Boundary terms in a cluster bound for the Hubbard model on the chain of face-sharing octahedra at n = 5/6

Spin-½ electrons move on an infinite one-dimensional lattice with sites A, B and C in each cell. Each cell's bonds, with the far end's cell offset in brackets, are of two types:
  α (in triangles): A–B, A–C, B–C
  β (between triangles): A–B(1), A–C(1), B–A(1), B–C(1), C–A(1), C–B(1)
Each site has six bonds.

  H = −Σ_bonds t T_ij + Σ_sites U d_i,

with T_ij = Σ_σ (c†_iσ c_jσ + h.c.), n_i = n_i↑ + n_i↓ and d_i = n_i↑ n_i↓. Here t = 1 and U = 3. There are n = 5/6 electrons per site, or 5/2 per cell, and e is the ground-state energy per site.

Take the cluster A0 B0 C0 A1, with sites numbered 1 to 4 in that order. Sites are named by position, so B1 is site B of cell 1. Which equalities between the means of equivalent operators raise its lower bound on e most, starting from equal weights?

Bounds are rounded outwards (lower ones down, upper ones up). Gaps and percentages come from the printed numbers.

Averaging a ground state over the lattice's symmetries keeps its energy and gives equivalent terms equal means. All sites are equivalent. So if a cluster operator h has the same total coefficient, for each type of term, as one cell of H − μ Σ n_i, then 3e − 2.5μ = ⟨h⟩, which is at least the lowest level λ of h over all sectors of particle number and Sᶻ. Each bound has its own best μ, and a cluster's means refer to a mixture of the lowest states of h with the right density. The cluster has the bonds α 12 13 23, β 24 34. Equal weights give
  h = −(T_12 + T_13 + T_23) − 3(T_24 + T_34) + 2.25(d_1 + d_2 + d_3 + d_4) − μ[0.75(n_1 + n_2 + n_3 + n_4)],
and e ≥ −2.8916 at μ ≈ 2.11. The largest sector has 36 states. Some of the means that should agree are (uncertified)
  d_1 0.027, d_2 0.102, d_4 0.166;
  T_12 0.378, T_23 0.792;
  n_1 0.990, n_2 0.733, n_4 0.878.

Upper bounds come from trial states. Uncorrelated sites, filled at random so as to minimize just the on-site terms, have energy 0. A Hartree–Fock state with no appreciable local spins and about equal densities on all sites gives e ≤ −1.3888. Matrix-product states of bond dimension 16, 40 and 100 give e ≤ −1.2689, −1.3571 and −1.4194. A gap is the distance from a lower bound to −1.4194, relative to the energy 1.4194 gained over the uncorrelated sites.

If operators F and G are equivalent in the lattice, a multiple of F − G may be added to h, and the best one forces ⟨F⟩ = ⟨G⟩. Below, operators are averaged over the permutations generated by (2 3). We write S_i for the spin at i, P_ij = c†_i↑ c†_i↓ c_j↓ c_j↑ + h.c., X_ij = Σ_σ (c†_iσ c_jσ + h.c.) n_i,−σ and S_ij = ½ c†_i σ c_j + h.c. (σ being the Pauli matrices). For the five types of operator whose means disagree most, among simple ones on up to three orbitals, imposing just the most violated relation gives
  n_1 T_23 − n_2 T_13, with mean 0.536: e ≥ −2.8020;
  T_23 − T_12, with mean 0.414: e ≥ −2.7955;
  n_1 − n_2, with mean 0.257: e ≥ −2.8111;
  n_1 n_2 − n_2 n_3, with mean 0.247: e ≥ −2.8113;
  S_1·S_23 − S_2·S_13, with mean 0.238: e ≥ −2.8885.
Each step below makes such trials and keeps the best, reoptimizing all coefficients. An arrow is a translation, and ~ another symmetry.
step | F | G | their sites | ⟨F⟩, ⟨G⟩ before | both after | lower bound | its rise as a share of the starting gap
1 | T_23 | T_12 | B0 C0 ~ A0 B0 | 0.792, 0.378 | 0.602 | −2.7955 | 6.5%
2 | n_4 | n_2 | A1 ~ B0 | 0.964, 0.714 | 0.829 | −2.7669 | 1.9%
3 | X_14 | X_41 | A0 A1 ~ A1 A0 | 0.201, 0.098 | 0.135 | −2.7445 | 1.5%
4 | S_2·S_3 | S_1·S_2 | B0 C0 ~ A0 B0 | 0.020, −0.252 | 0.002 | −2.7264 | 1.2%
5 | n_1 d_4 | n_4 d_1 | A0 A1 ~ A1 A0 | 0.108, 0.016 | 0.100 | −2.6986 | 1.9%
6 | X_23 | X_21 | B0 C0 ~ B0 A0 | 0.288, 0.233 | 0.264 | −2.6887 | 0.7%
7 | n_1 T_23 | n_2 T_13 | A0 B0 C0 ~ B0 A0 C0 | 0.614, 0.399 | 0.393 | −2.6817 | 0.5%
8 | n_1 n_2 | n_2 n_3 | A0 B0 ~ B0 C0 | 0.694, 0.618 | 0.651 | −2.6782 | 0.2%
9 | S_2·S_13 | S_1·S_23 | B0 A0 C0 ~ A0 B0 C0 | −0.060, −0.103 | −0.069 | −2.6766 | 0.1%
10 | P_12 | P_23 | A0 B0 ~ B0 C0 | 0.072, 0.021 | 0.027 | −2.6741 | 0.2%
11 | d_4 | d_1 | A1 → A0 | 0.140, 0.124 | 0.136 | −2.6706 | 0.2%
12 | n_1 | n_2 | A0 ~ B0 | 0.846, 0.829 | 0.833 | −2.6693 | 0.1%

At step 3 the largest mismatch, 0.315 between S_1·S_23 and S_2·S_13, would have gained 0.0046, against 0.0224 for the one kept. Steps 3, 4, 5, 6, 7, 8, 9 and 10 bring in operators that h did not contain. Rounded to three decimals, the final certificate, at μ = 1.321, adds to h
  0.434(T_23 − T_12) − 0.032(n_4 − n_2) + 0.509(X_14 − X_41) + 0.843(S_2·S_3 − S_1·S_2) + 0.136(n_1 d_4 − n_4 d_1) + 0.567(X_23 − X_21) + 0.118(n_1 T_23 − n_2 T_13) + 0.131(n_1 n_2 − n_2 n_3) + 0.36(S_2·S_13 − S_1·S_23) + 0.252(P_12 − P_23) + 1.473(d_4 − d_1) + 0.429(n_1 − n_2).
With 0, 1, 2, … electrons the lowest levels are about 0.00, −5.95, −11.310, −11.311, −11.312, −11.311, −11.262, −5.60, 1.07. The proved minimum gives e ≥ [−11.3118 + 1.321 × 2.5]/3 ≥ −2.6698. A separate certificate, not shown, has less rounded coefficients, and its own minimum over all particle numbers gives −2.6693.

Optimizing the weights of H's terms imposes 5 relations and gives −2.7013. Whole families, with Y_ij = Σ_σ (c†_iσ c_jσ + h.c.)(n_i,−σ − n_j,−σ)² and R_kij = c†_k↑ c†_k↓ (c_i↓ c_j↑ + c_j↓ c_i↑) + h.c., add to that:
family | more relations | lower bound | share of that gap closed
+ X_ij | 4 | −2.6811 | 1.6%
+ d_i d_j | 1 | −2.6911 | 0.8%
+ Y_ij | 1 | −2.6935 | 0.6%
+ S_i·S_j | 1 | −2.6939 | 0.6%
+ n_i d_j | 4 | −2.6948 | 0.5%
+ S_k·S_ij | 1 | −2.6956 | 0.4%
+ n_k S_i·S_j | 1 | −2.6959 | 0.4%
+ d_k S_i·S_j | 1 | −2.6970 | 0.3%
+ P_ij | 1 | −2.6987 | 0.2%
+ n_i n_j | 1 | −2.7000 | 0.1%
+ n_k T_ij | 1 | −2.7001 | 0.1%
+ the families on up to two orbitals together | 13 | −2.6736 | 2.2%
+ the families on up to three orbitals together | 19 | −2.6682 | 2.6%
The first eight families' largest mismatches at the optimized weights are X_23 0.283 against X_21 0.208; d_1 d_2 0.012 against d_2 d_3 0.00001; Y_12 0.477 against Y_23 0.271; S_2·S_3 0.004 against S_1·S_2 −0.212; n_1 d_2 0.101 against n_2 d_1 0.072; S_1·S_23 0.246 against S_2·S_13 −0.056; n_1 S_2·S_3 0.035 against n_2 S_1·S_3 −0.222; d_1 S_2·S_3 −0.009 against d_2 S_1·S_3 −0.046.
The families d_k T_ij and R_kij, with two relations in all, gain next to nothing alone and have no row. The last row took 0.1 s from a warm start, and the twelve chosen relations reach 99.5% of its gain over their starting point.

The gap 1.2488 of the best bound splits among the terms of H by the difference of their uncertified means:
term | coefficient per site | mean in the bound | in the best trial state | part of the gap
d_i | 3 | 0.1373 | 0.1104 | −0.081
T_ij on α bonds | −1 | 0.5686 | 0.4979 | 0.071
T_ij on β bonds | −2 | 1.2557 | 0.6263 | 1.259

Result: −2.6682 ≤ e ≤ −1.4194, a gap of 88%. The lower bound comes from adding the families on up to three orbitals together, by a separate certificate that is not shown. The best mean-field energy found, −1.3888, is too high by 0.0306 to 1.2794.